Stability against breakup of charges (+3, +2, −2, −3) of masses (1.5, 1, 1, 1) in a plane

Four point charges move in a continuous plane, with H = Σ pᵢ²/2mᵢ + Σᵢ<ⱼ qᵢqⱼ/rᵢⱼ and ħ = 1. Particles 1 to 4 have charges +3, +2, −2, −3 and masses 1.5, 1, 1, 1. E is the bottom of the spectrum, at zero total momentum. Labels such as 13 name groups of particles. Is there a bound state, and by how much?

All bounds are rounded outwards (lower ones down, upper ones up), with T and the required −V rounded up. Percentages come from the printed numbers and, except the first trial function's, are rounded down.

By the HVZ theorem the continuum starts at the lowest breakup into two fragments. A trial energy proves binding only against lower bounds on those. A fragment with no attraction counts as 0, and a pair with attraction −g/r and ν = 1/mᵢ + 1/mⱼ has −2g²/ν. Triples are bounded below by a verified local energy (Barta) or by their pairs. Upper bounds come from Gaussians or from their own breakups. Rounded outwards:
13: g = 6, ν = 5/3, energy −43.2
14: g = 9, ν = 5/3, energy −97.2
23: g = 4, ν = 2, energy −16
24: g = 6, ν = 2, energy −36
123: [−43.357, −43.200], not shown to be below its pair 13
124: [−97.639, −97.260], at least 0.061% below its pair 14
134: [−97.892, −97.449], at least 0.25% below its pair 14
234: [−36.054, −36.000], not shown to be below its pair 24

The breakups are:
fragments | their charges | energy
14 + 23 | 0, 0 | −113.2
134 + 2 | −2, +2 | [−97.892, −97.449]
124 + 3 | +2, −2 | [−97.639, −97.260]
13 + 24 | +1, −1 | −79.2
123 + 4 | +3, −3 | [−43.357, −43.200]
234 + 1 | −3, +3 | [−36.054, −36.000]
12 + 34 | +5, −5 | 0
The lowest is 14 + 23.

A first trial function is exp(−Σ aᵢⱼrᵢⱼ²), with a₁₃ = 0.14, a₁₄ = 46, a₂₃ = 6.2, a₂₄ = 0.095 and the rest zero. Its kinetic energy is Σaν ≈ (0.14 × 5/3 + 46 × 5/3 + 6.2 × 2 + 0.095 × 2) ≈ 89.5. Each ⟨1/r⟩ is √(2π/Ω), where Ω is the pair's resistance in a network of conductances aᵢⱼ: Ω₁₂ = 4.316, Ω₁₃ = 4.285, Ω₁₄ = 0.02171, Ω₂₃ = 0.1598, Ω₂₄ = 4.320, Ω₃₄ = 4.289. The potential energy is 6 × 1.207 − 6 × 1.211 − 9 × 17.01 − 4 × 6.270 − 6 × 1.206 + 6 × 1.210 ≈ −178.2. The total, about −88.7, is 22% short of −113.200.

Sums of such Gaussians, with every aᵢⱼ locally optimized as a random search adds terms, under a growing cap on their widths, give in ball arithmetic the upper bounds U. Margins are relative, and rounded down.
Gaussians | U | margin below −113.200 | seconds
1 | −88.8 | −21.6% | 0.04
3 | −108.4 | −4.25% | 0.2
8 | −112.6 | −0.531% | 0.4
20 | −114.277 | 0.951% | 1
60 | −115.538 | 2.06% | 2.0
200 | −115.654 | 2.16% | 8.3

U first passes −113.200 with 20 Gaussians. The system is bound, by at least 2.45. A separate splitting of H into triples gives E ≥ −127.17, so the binding energy is at most 14.0.

In the last trial state (⟨1/r⟩ is rounded so as to raise the energy, and ⟨r⟩ is uncertified):
pairs | qᵢqⱼ | ⟨1/r⟩ | ⟨r⟩ | ⟨r⟩ of the pair alone
12 | +6 | 4.8881 | 0.348 | –
13 | −6 | 6.8536 | 0.327 | 0.139
14 | −9 | 20.205 | 0.103 | 0.0926
23 | −4 | 7.7992 | 0.247 | 0.250
24 | −6 | 6.1632 | 0.340 | 0.167
34 | +6 | 5.0855 | 0.343 | –
Its potential energy is thus V ≤ −231.30, and its kinetic energy is found to be T ≤ 57.138/m₁ + 10.650/m₂ + 12.029/m₃ + 54.885/m₄. For other masses the same state, best dilated, gives E ≤ −V²/(4T). That proves binding if it's below each breakup whose fragments don't have opposite charges, since a 1/r tail binds any that do. For example:
change | T | E ≤ | those breakups ≥ | verdict
m₁ × 0.8 | 125.18 | −106.84 | −104.37 (14 + 23) | bound
m₁ × 1.25 | 108.04 | −123.79 | −121.66 (14 + 23) | bound
m₂ × 0.8 | 118.32 | −113.04 | −111.43 (14 + 23) | bound
m₂ × 1.25 | 113.53 | −117.80 | −114.98 (14 + 23) | bound
m₃ × 0.8 | 118.67 | −112.70 | −111.43 (14 + 23) | bound
m₃ × 1.25 | 113.26 | −118.09 | −114.98 (14 + 23) | bound
m₄ × 0.8 | 129.38 | −103.37 | −100.53 (14 + 23) | bound
m₄ × 1.25 | 104.68 | −127.76 | −126.46 (14 + 23) | bound
At the original masses it's enough that −V ≥ 228.85 > √(4 × 115.66 × 113.200). The repulsions add up to at most 59.85 and can only raise thresholds, so they could all be 4.0% stronger.